Ising model on the triangles-in-kagome lattice, with J₁, J₁′, J₂ and J₂′

The infinite triangles-in-kagome lattice has sites (2,0), (0,2), (2,2) of type A and (−1,−1), (2,−1), (1,1), (2,1), (−1,2), (1,2) of type B, repeated with periods (4,0) and (0,4), with metric R² = x² + xy + y². Each site has a spin σ = ±1, and H = Σ J σᵢσⱼ, counting each pair once, with couplings labelled by symmetry class.

class | R² | example | pairs per site
1 | 1 | (2,0) to (1,1), A–B | 4/3
1′ | 1 | (1,1) to (2,1), B–B | 2/3
2 | 3 | (2,0) to (1,2), A–B | 2/3
2′ | 3 | (2,−1) to (1,1), B–B | 2/3

Bound the ground-state energy per site, E₀, for (J₁, J₁′, J₂, J₂′) = (3, 1, −3, −1), (−3, 1, −1, 3), (−12, 3, 13, −7) and (−3, −3, 1, 1).

With spatial averages C = ⟨σᵢσⱼ⟩, the energy per site is E = (4/3)J₁C₁ + (2/3)J₁′C₁′ + (2/3)J₂C₂ + (2/3)J₂′C₂′. An inequality that holds in every state of a small cluster can be averaged over all the cluster's symmetry images. That makes it a linear constraint on these moments in any configuration, periodic or not. Below, a, b, c, … are the values on a cluster's sites, in order, and brackets give the classes of their pairs. Each step adds a constraint that the last optimum violates, and minimizes E again. The steps were picked from a wider search, with the final certificate known.

For (3, 1, −3, −1), E = 4C₁ + (2/3)C₁′ − 2C₂ − (2/3)C₂′. Term by term, E ≥ −22/3 at the moments (C₁, C₁′, C₂, C₂′) = (−1, −1, 1, 1).
On the equilateral triangle a (2,0), b (1,1), c (2,1) [ab, ac in class 1; bc in 1′], ⟨(a+b+c)²⟩ = 3 + 4C₁ + 2C₁′ ≥ 1, as the sum is odd, so L₁ = 1 + 2C₁ + C₁′ ≥ 0. It was −2 at the last optimum; now linear programming gives E ≥ −6 at (−1, 1, 1, 1).
On the triangle a (2,0), b (1,1), c (1,2) [ab in 1; bc in 1′; ac in 2], (a+b−c)² ≥ 1 gives L₂ = 1 + C₁ − C₁′ − C₂ ≥ 0. It was −2; now E ≥ −38/9 at (−1/3, −1/3, 1, 1).
The certificate is E + 38/9 = (14/9)L₁ + (8/9)L₂ + (10/9)(1 − C₂) + (2/3)(1 − C₂′), in which no term is negative. From above, a search of periodic cells suggests σ = +1 only where x − y ≡ 0 mod 3 (27-site cell). Per cell 24 of 36, 12 of 18, 0 of 18 and 0 of 18 pairs are antiparallel, which matches the optimum, so E₀ = −38/9.
Relative to the ordering energy (a uniformly random configuration’s energy minus this one’s), 38/9, the gap went 74%, 42%, 0, and dropping one constraint reopens it to 74% (L₁) or 42% (L₂). The simpler choice of σ = −1 only where 2x + y ≡ 0 mod 4 (9-site cell) has moments (−1/3, −1/3, 1, −1/3), so the certificate's nonzero term is 1 − C₂′ = 4/3, and it lies (2/3)·(4/3) = 8/9 above the lower bound.

For (−3, 1, −1, 3), E = −4C₁ + (2/3)C₁′ − (2/3)C₂ + 2C₂′. With L₁ and L₂, E ≥ −22/3 at (1, −1, 1, −1).
On (2,−1), (2,0), (1,1) [ab, bc in 1; ac in 2′], (a−b+c)² ≥ 1 gives L₃ = 1 − 2C₁ + C₂′ ≥ 0. It was −2; now E ≥ −10/3 at (1, −1, 1, 1).
On the sites of L₂, (b+c−a)² ≥ 1 gives L₄ = 1 − C₁ + C₁′ − C₂ ≥ 0. It was −2; now E ≥ −8/3 at (0, −1, 0, −1).
The certificate is E + 8/3 = (5/3)L₃ + (2/3)L₄ + (1/3)(1 + C₂′). Take σ = −1 only at (1,−2), (3,−2), (1,1), (2,1), (0,2), (2,2), (2,3), (3,3), (2,4), with periods (4,0), (−4,8) (18-site cell). Per cell 12 of 24, 8 of 12, 2 of 12 and 12 of 12 pairs are antiparallel, and the moments are (0, −1/3, 2/3, −1), so E₀ = −8/3.
Relative to the ordering energy, 8/3, the gap went 175%, 25%, 0, and dropping one constraint reopens it to 125% (L₃) or 25% (L₄). In this structure (2,0) and (2,4) and their periodic copies can each change at no cost, and no two share a term, so the residual entropy is at least (1/9) ln 2 per site.

For (−12, 3, 13, −7), E = −16C₁ + 2C₁′ + (26/3)C₂ − (14/3)C₂′. With L₁ to L₄, E ≥ −94/3 at (1, −1, −1, 1).
On the sites of L₁, (b+c−a)² ≥ 1 gives L₅ = 1 − 2C₁ + C₁′ ≥ 0. It was −2; now E ≥ −82/3 at (1, 1, −1, 1).
On the sites of L₂, (a−b+c)² ≥ 1 gives L₆ = 1 − C₁ − C₁′ + C₂ ≥ 0. It was −2; now E ≥ −58/3 at (1/3, −1/3, −1, 1).
The certificate is E + 58/3 = 6L₅ + 4L₆ + (14/3)(1 + C₂) + (14/3)(1 − C₂′). Take σ = +1 only at (0,−2), (1,−2), (2,−2), (2,−1), (−2,0), (2,0), (−2,1), (1,1), (−2,2), (−1,2), (0,2), (3,3), with periods (4,4), (−4,8) (27-site cell). Per cell 12 of 36, 12 of 18, 18 of 18 and 0 of 18 pairs are antiparallel, which matches the optimum, so E₀ = −58/3.
Relative to the ordering energy, 58/3, the gap went 62%, 41%, 0, and dropping one constraint reopens it to 62% (L₅) or 41% (L₆). For general couplings the multipliers are (2J₁′ − 4J₁)/9 on L₅, (−4J₁ − 4J₁′)/9 on L₆, (4J₁ + 4J₁′ + 6J₂)/9 on (1 + C₂) and −2J₂′/3 on (1 − C₂′). Varying J₂′ alone, the proof holds for J₂′ ≤ 0. Above 0 the structure is beaten by σ = +1 only where x ≡ 2 mod 4 (9-site cell), with moments (1/3, −1/3, −1, −1/3).

For (−3, −3, 1, 1), E = −4C₁ − 2C₁′ + (2/3)C₂ + (2/3)C₂′. With L₁ to L₆, E ≥ −14/3 at (1, 1, 1, 1).
The certificate is E + 14/3 = (2/3)L₃ + (2/3)L₆ + 2(1 − C₁) + (4/3)(1 − C₁′). Take σ = +1 everywhere. Per cell 0 of 12, 0 of 6, 0 of 6 and 0 of 6 pairs are antiparallel, which matches the optimum, so E₀ = −14/3.
Relative to the ordering energy, 14/3, dropping one constraint reopens the gap to 29% (L₃) or 29% (L₆). As C₂′ = 1 + L₃ − 2(1 − C₁), and C₂′ ≤ 1 always, any configuration within ε of E₀ has 1 − ε ≤ C₂′ ≤ 1.

The searches whose results were kept took under 0.01 s, with candidate clusters and inequalities already listed.